19 particles with the Gaussian core exp(−4r²) in a periodic 2D cell

19 identical classical particles lie in a periodic cell of area 19, which is a rhombus with cos γ = 1/4. They and their images interact by v(r) = exp(−4r²). Enclose e₀, the least value of the energy per particle e.

Bounds, including those on the frustration, are rounded outwards (lower ones down, upper ones up). Gaps come from the printed bounds.

The edges are 4.43, 4.43, and the wave exp(2πik·x) with indices (n₁ n₂) has k² = q/36.793, where q = 2n₁² + 2n₂² − n₁n₂. Take Ewald's split v = s + w with s = v and w = 0, as this Gaussian is narrow, and let a hat denote the Fourier transform. Then e = b + ½ Σ s(r) + ½ Σ m ŵ(k). The first sum is over a particle's partners and images, averaged over particles, and the second over k ≠ 0, with m = |Σ exp(2πik·x)|²/361. The constant is b = [ŵ(0) − w(0)]/2 = 0. Both sums are nonnegative, so e₀ ≥ 0.

A Bravais lattice fits if its reciprocal basis has integer indices with determinant ±19. The best found are:
basis | q | first three r (partners) | ½ Σ s | e, at most
(4 −1) (3 4) | 38, 38 | 1.016 (4), 1.245 (2), 1.607 (2) | 0.0342 | 0.0342
(2 −3) (5 2) | 32, 48 | 0.933 (2), 1.142 (2), 1.2 (2) | 0.03941 | 0.0395
(1 4) (5 1) | 30, 47 | 0.903 (2), 1.13 (2), 1.298 (2) | 0.045601 | 0.0457
(3 −1) (4 5) | 23, 62 | 0.791 (2), 1.298 (2), 1.359 (2) | 0.08391 | 0.0840
None of 304 numerical descents beats the first.

Following Delsarte and Yudin, move a function g(x) = Σ g_k cos(2πk·x)/19 from the first sum to the second. Both stay nonnegative if g lies below s summed over images and g_k ≥ −ŵ(k), and the bound rises by [g₀ − g(0)]/2. Linear programs find g, and Taylor bounds on boxes prove the inequality. Gaps are relative to the 0.0342 between b and the upper bound. The relaxed (dual) optimum can give an unused wave an impossible m ≤ −0.002, and the first with k² < 5.5 is named.
q up to | waves | lower bound | gap | violated | seconds
12 | 22 | 0.0131 | 62% | m(3 1) = −0.17 | 0.2
23 | 40 | 0.0274 | 20% | m(3 3) = −0.44 | 0.3
38 | 66 | 0.0295 | 14% | m(5 3) = −0.21 | 0.2
80 | 134 | 0.0304 | 11% | m(5 −3) = −0.076 | 0.5
122 | 200 | 0.0309 | 9.6% | m(7 6) = −0.027 | 0.8
183 | 294 | 0.0309 | 9.6% | m(8 −4) = −0.18 | 0.6
So 0.0309 ≤ e₀ ≤ 0.0342.

Some waves of the best certificate, with m averaged over those related by symmetry (uncertified; 0 means zero within the solvers' tolerance):
indices | number | q | k | g_k | m, relaxed | m, trial
(1 0) | 4 | 2 | 0.233 | 0.217 | 0 | 0
(1 1) | 2 | 3 | 0.286 | 0.197 | 0 | 0
(1 −1) | 2 | 5 | 0.369 | 0.157 | 0 | 0
(2 −2) | 2 | 20 | 0.737 | 0.0232 | 0 | 0
(3 −1) | 4 | 23 | 0.791 | 0.0137 | 0 | 0
(3 3) | 2 | 27 | 0.857 | 0.00480 | 0 | 0
(4 1) | 4 | 30 | 0.903 | 0.0016 | 0 | 0
(3 −2) | 4 | 32 | 0.933 | 0 | 0.0087 | 0
(4 0) | 4 | 32 | 0.933 | 0 | 0.0080 | 0
(4 2) | 4 | 32 | 0.933 | 0.00019 | 0 | 0
(4 −1) | 4 | 38 | 1.016 | 0 | 0.38 | 0.50
(4 3) | 4 | 38 | 1.016 | 0 | 0.28 | 0.50
(3 −3) | 2 | 45 | 1.106 | 0 | 0.16 | 0
(5 1) | 4 | 47 | 1.130 | 0 | 0.12 | 0
(4 −2) | 4 | 48 | 1.142 | 0 | 0.096 | 0
(4 4) | 2 | 48 | 1.142 | 0 | 0.36 | 0
(5 2) | 4 | 48 | 1.142 | 0 | 0.082 | 0
(5 0) | 4 | 50 | 1.166 | 0 | 0.32 | 0
(5 3) | 4 | 53 | 1.200 | 0.0010 | 0 | 0
(5 −1) | 4 | 57 | 1.245 | 0.00073 | 0 | 0.50
(7 3) | 4 | 95 | 1.607 | 0.00078 | 0 | 0.50
Over all waves, and from unrounded values, the trial's ½ Σ (ŵ + g_k) m is 47% of the gap, with 24% from (7 3), and its pairs' s − g is the rest.

The infinite triangular crystal has e = 0.029597. This cell provably frustrates it, by between 0.0013 and 0.0047 per particle.